SU(4) electrons at fillings 1/3, 3/5 and 5/3 of the n = 1 Landau level, above a metal gate

Electrons with four degenerate flavours on the infinite plane are confined to the n = 1 Landau level, with ν particles per flux quantum. Lengths are in magnetic lengths ℓ, and energies in e²/ℓ. A metal plane at distance 8 gives each charge an opposite image. The pair potential is v(r) = 1/r − 1/√(r² + 256), with transform v̂(k) = 2π(1 − exp(−16k))/k. The level's form factor is F = 1 − (1/2)x, with x = k². We bound ε, the least interaction energy per particle less the uniform mean field, over all flavour states, in this projected model.

Bounds are rounded outwards: lower ones and their terms down, and upper ones (the trial states' energies) up. Gaps and percentages come from the printed numbers.

The guiding centres Rⱼ have a structure factor s = ⟨|Σⱼ exp(ik·Rⱼ)|²⟩/N ≥ 0, averaged over angles and without the mean density's peak. Write x = k² and [f] = ∫s f exp(−x/2) dx. A particle has on average aₘ = 2ν − 2(−1)ᵐ + [Lₘ] ≥ 0 partners of relative angular momentum m, with Laguerre's Lₘ(x). Swapping a pair's flavours gives −(−1)ᵐ, so the SU(4) generators' structure factor, also nonnegative, has moments [Lₘ]′ = 15/2 − (5/4)aₘ for even m and −15/2 + (3/4)aₘ for odd m. With U = (1 − (1/2)x)² v̂/(4π), ε = ε₀ + [U]/2, where ε₀ = −½∫U exp(−x/2) dx = −0.43910, rounded down. Since s ≥ 0, any W ≤ U has [W] ≤ [U], and any Y ≥ 0 has [Y] ≥ 0. A certificate is a W whose moment the constraints bound from below. Interval arithmetic proves each inequality for all x > 0.

ν = 1/3.
W = 0.09875L₀ + 0.097L₂ + 0.013L₃ = 0.20875 − 0.233x + 0.136x²/2 − 0.013x³/6 ≤ U
Y = 0.001L₀ ≥ 0

x | 0.5 | 1 | 2.2 | 4 | 8.8 | 15
U | 0.3977 | 0.1250 | 0.0034 | 0.2500 | 1.948 | 5.454
W | 0.1090 | 0.0416 | 0.0022 | 0.2261 | 1.948 | 4.701
Y | 0.0010 | 0.0010 | 0.0010 | 0.0010 | 0.0010 | 0.0010

So [W] − [Y]′ = 0.358 − 0.4175ν + 0.1a₀ + 0.097a₂ + 0.013a₃, and ε ≥ −0.43910 + 0.10941 = −0.32969.

ν = 3/5.
W = 0.093975L₀ + 0.0916L₂ + 0.0092L₃ = 0.194775 − 0.2108x + 0.1192x²/2 − 0.0092x³/6 ≤ U
Y = 0.0001L₀ ≥ 0

x | 0.5 | 1 | 2.1 | 4 | 7 | 11.4 | 15
U | 0.3977 | 0.1250 | 0.0009 | 0.2500 | 1.181 | 3.271 | 5.454
W | 0.1041 | 0.0420 | 0.0007 | 0.2070 | 1.114 | 3.266 | 5.268
Y | 0.0001 | 0.0001 | 0.0001 | 0.0001 | 0.0001 | 0.0001 | 0.0001

So [W] − [Y]′ = 0.352 − 0.38955ν + 0.0941a₀ + 0.0916a₂ + 0.0092a₃, and ε ≥ −0.43910 + 0.05913 = −0.37997.

ν = 5/3. No short certificate was found that gains much.

Upper bounds come from Hartree–Fock states with full flavours and one partly filled. Uniform occupation f of a flavour gives its particles fε₀.

State | ν = 1/3 | ν = 3/5 | ν = 5/3
uniform occupation | −0.1463 | −0.2634 | −0.3805
stripes | −0.2736 (period 5.1) | −0.3416 (period 5) | −0.4060 (period 5.1)
triangular Wigner crystal | −0.2856 | −0.3434 (of holes) | −0.4084 (of holes)
triangular crystal of 2-particle bubbles | −0.2818 | −0.3473 (of holes) | −0.4076 (of holes)
triangular crystal of 3-particle bubbles | −0.2503 | −0.3356 (of holes) | −0.4013 (of holes)

Optimized lower bounds follow, first from the pair constraints up to a given m, and last with one group of them left out.

Constraints | ν = 1/3 | ν = 3/5 | ν = 5/3 | Time
s ≥ 0 alone | −0.4391 | −0.4391 | −0.4391 | –
m ≤ 1 | −0.4391 | −0.4391 | −0.4391 | 0.04 s
m ≤ 3 | −0.3253 | −0.3795 | −0.4391 | 0.06 s
m ≤ 5 | −0.3246 | −0.3795 | −0.4391 | 0.09 s
m ≤ 7 | −0.3243 | −0.3794 | −0.4391 | 0.1 s
m ≤ 11 | −0.3240 | −0.3794 | −0.4391 | 0.2 s
m ≤ 15 | −0.3240 | −0.3793 | −0.4391 | 0.2 s
m ≤ 19 | −0.3240 | −0.3793 | −0.4391 | 0.2 s
m ≤ 18 without aₘ ≥ 0 | −0.4391 | −0.4391 | −0.4391 | –
m ≤ 19 without the flavour channel | −0.3240 | −0.3793 | −0.4391 | –

With gaps relative to the best trial energy:
At ν = 1/3, −0.3240 ≤ ε ≤ −0.2856 (13%); at maximal polarization, the pair constraints of the one partly filled flavour give ε ≥ −0.3236.
At ν = 3/5, −0.3793 ≤ ε ≤ −0.3473 (9.2%); at maximal polarization, the pair constraints of the one partly filled flavour give ε ≥ −0.3719.
At ν = 5/3, −0.4391 ≤ ε ≤ −0.4084 (7.5%); at maximal polarization, the pair constraints of the one partly filled flavour give ε ≥ −0.4160.

The first amplitudes at the relaxations' optima are uncertified, and 0 means under 0.0005. They're left out for ν = 5/3.

m | 0 | 1 | 2 | 3 | 4 | 5 | 6 | 7
pseudopotential Vₘ | 0.548 | 0.354 | 0.389 | 0.255 | 0.204 | 0.173 | 0.151 | 0.135
ν = 1/3: aₘ with pair constraints | 0 | 0.08 | 0 | 0 | 0 | 5.22 | 0.88 | 0
in the best trial state | 0 | 0.28 | 0 | 1.40 | 0 | 2.08 | 0 | 1.52
ν = 3/5: aₘ with pair constraints | 0 | 1.97 | 0 | 0 | 1.93 | 4.23 | 0 | 0
in the best trial state | 0 | 2.09 | 0 | 1.91 | 0 | 2.45 | 0 | 2.71